NO¹⁴⁺ at a bond length of 1, 4fδ state: a lower bound for an excited state, by cutting at its nodes

An electron moves around two fixed nuclei on the z axis: A, of charge 8, at z = −0.5, and B, of charge 7, at z = 0.5. Its distances are a from A and b from B. In atomic units, without the constant Coulomb energy between A and B,
  H = −∇²/2 + V, with V = −8/a − 7/b.
Use the prolate spheroidal coordinates λ = a + b and μ = a − b, and let p = λ² − μ², so that λ ≥ 1, −1 ≤ μ ≤ 1 and V = 2μ/p − 30λ/p. The eigenfunctions with angular momentum 2 about the axis can be taken to be (x + iy)² times a function of λ times a function of μ. E is the energy of the one with no nodes in λ and one node in μ, named here by its united-atom limit. Numerically, E ≈ −6.82658 (computed). The task is to prove E ≥ −6.84 without a basis set.

With the factor (x + iy)² taken out, 0.5p(H + 6.84) acts as the sum of
  L = −(λ² − 1)∂²/∂λ² − 6λ∂/∂λ + 3.42λ² − 15λ and
  M = −(1 − μ²)∂²/∂μ² + 6μ∂/∂μ + μ − 3.42μ².
Let F be L's eigenvalue with no nodes, and G be M's with one node. If −6.84 is replaced by a higher energy, F + G falls, because p > 0, and it vanishes at E. So the claim is that F + G ≥ 0. Numerically F ≈ −4.8034 and G ≈ 4.8380, so the two lower bounds can afford to lose 0.0346 between them.

To bound an eigenvalue with n nodes, cut the range at any n points. Vanishing there is n conditions, so by the min–max principle the eigenvalue is at least the lowest of the pieces' own lowest eigenvalues, for functions that vanish at the cuts. Nothing is lost if the cuts are at the true nodes. By Barta's inequality, a piece's lowest eigenvalue is at least the infimum of w = Lφ/φ, or Mφ/φ, for any smooth φ that is positive inside it. Take φ to be exp(−S) times a factor that vanishes at the cuts, with separate coefficients in S on each piece. Each round works on one variable, and first tries moving its cuts, if any are free to move. If there are none, or that wins back too little of the loss, it adds a term instead. The terms to try are drawn at random from a short list, with some constants sized from the computed mean of λ. They are judged by the total over the pieces, since moving the cuts can share out a gain. Optimized values are only computed. The losses come from the printed numbers, as does the final percentage, which is rounded up.

λ needs no cut.
On λ ≥ 1, with φ = exp(−αλ),
  w = −α²(λ² − 1) + (6α − 15)λ + 3.42λ².
The best choice is α ≈ 1.47, for which inf w ≈ −5.42.

First cut μ at the node of the united atom's spherical harmonic, μ = 0.
On −1 ≤ μ ≤ 0, with φ = −μ exp(−αμ),
  w = 2α(1 − μ²)/μ + 6 − α²(1 − μ²) + (1 − 6α)μ − 3.42μ².
The best choice is α ≈ 0.000, for which inf w ≈ 1.6.
On 0 ≤ μ ≤ 1, with φ = μ exp(−αμ),
  w = 2α(1 − μ²)/μ + 6 − α²(1 − μ²) + (1 − 6α)μ − 3.42μ².
The best choice is α ≈ 0.000, for which inf w ≈ 3.6.

Round 1. The bounds lose 0.62 on F and 3.2 on G, so work on G. The lowest piece is −1 ≤ μ ≤ 0. A piece's level rises as it shrinks, so adjust the cut numerically, towards equal bounds. Rounded, the new cut is at μ = −0.04, and inf w on the pieces is 2.55 and 2.63.

Round 2. The bounds lose 0.62 on F and 2.3 on G, so work on G. An attempt to move the cut gains little. The piece whose bound is furthest below its own computed level is −0.04 ≤ μ ≤ 1, where the best S is about 0.121μ, for which w is 6.0, 5.9, 5.2, 4.4 and 3.3 at μ = 0, 0.2, 0.5, 0.7 and 0.9. Try another term in S:
  term | inf w on each piece
  1/(2 + μ) | 4.556, 4.836
  μ³ | 4.522, 4.683
  μ⁴ | 4.350, 4.496
Keep 1/(2 + μ), which has the highest total, so that S = αμ + β/(2 + μ).

Round 3. The bounds lose 0.62 on F and 0.28 on G, so work on F. The best S is about 1.47λ, for which w is −3.11, −4.88, −4.72, 16.22 and 142.69 at λ = 1.1, 1.8, 3.2, 6.6 and 13.3. Try another term in S:
  term | inf w
  1/λ | −5.106
  λ² | not tried, as it would send w to −∞ for large λ
  1/(3 + λ) | −4.858
  1/(1 + λ) | −4.890
Keep 1/(3 + λ), so that S = αλ + β/(3 + λ).

Round 4. The bounds lose 0.055 on F and 0.28 on G, so work on G. The lowest piece is −1 ≤ μ ≤ −0.04. A piece's level rises as it shrinks, so adjust the cut numerically, towards equal bounds. Rounded, the new cut is at μ = −0.051, and inf w on the pieces is 4.710 and 4.714.

Round 5. The bounds lose 0.055 on F and 0.13 on G, so work on G. An attempt to move the cut gains little. The piece whose bound is furthest below its own computed level is −1 ≤ μ ≤ −0.051, where the best S is about −0.05μ − 0.77/(2 + μ), for which w is 6.22, 4.72, 4.82, 5.10 and 5.36 at μ = −1, −0.7, −0.5, −0.3 and −0.1. Try another term in S:
  term | inf w on each piece
  1/(2 − μ) | 4.859, 4.798
  μ³ | 4.751, 4.806
  μ⁴ | 4.855, 4.797
  ln(1 + μ²) | 4.855, 4.800
Keep 1/(2 − μ), which has the highest total, so that S = αμ + β/(2 + μ) + γ/(2 − μ).

Round 6. The bounds lose 0.055 on F and 0.040 on G, so work on F. The best S is about 1.8013λ + 9.3/(3 + λ), for which w is −4.395, −4.823, −4.786, −4.849 and −1.573 at λ = 1.1, 1.8, 3.2, 6.6 and 13.3. Try another term in S:
  term | inf w
  ln(1 + λ) | −4.8572
  λ² | not tried, as it would send w to −∞ for large λ
  ln(3 + λ) | −4.8167
  1/(1 + λ) | −4.8072
Keep 1/(1 + λ), so that S = αλ + β/(3 + λ) + γ/(1 + λ).

Round 7. The bounds lose 0.0038 on F and 0.040 on G, so work on G. The lowest piece is −0.051 ≤ μ ≤ 1. A piece's level rises as it shrinks, so adjust the cut numerically, towards equal bounds. Rounded, the new cut is at μ = −0.0484, and inf w on the pieces is 4.8264 and 4.8264.

The bounds are now about −4.8072 and 4.8264, whose sum is safely positive. So it is enough to prove F ≥ −4.82 and G ≥ 4.82. On each piece, try subsets of the terms, and keep the fewest that leave room for rounding. Round their coefficients one at a time, optimizing the rest again. With these rounded coefficients, each piece's inequality is one for a polynomial on an interval, and is proved by Bernstein subdivision:
  λ ≥ 1: φ = exp(−S) with S = 1.774λ + 6/(3 + λ) + 1/(1 + λ) gives w ≥ −4.82
  −1 ≤ μ ≤ −0.0484: φ = (−0.0484 − μ) exp(−S) with S = 0.547μ − 0.2/(2 + μ) − 2/(2 − μ) gives w ≥ 4.82
  −0.0484 ≤ μ ≤ 1: φ = (0.0484 + μ) exp(−S) with S = −0.312μ − 2.1/(2 + μ) − 0.2/(2 − μ) gives w ≥ 4.82
Hence F + G ≥ 0, and E ≥ −6.84, which is within 0.20% of the computed E.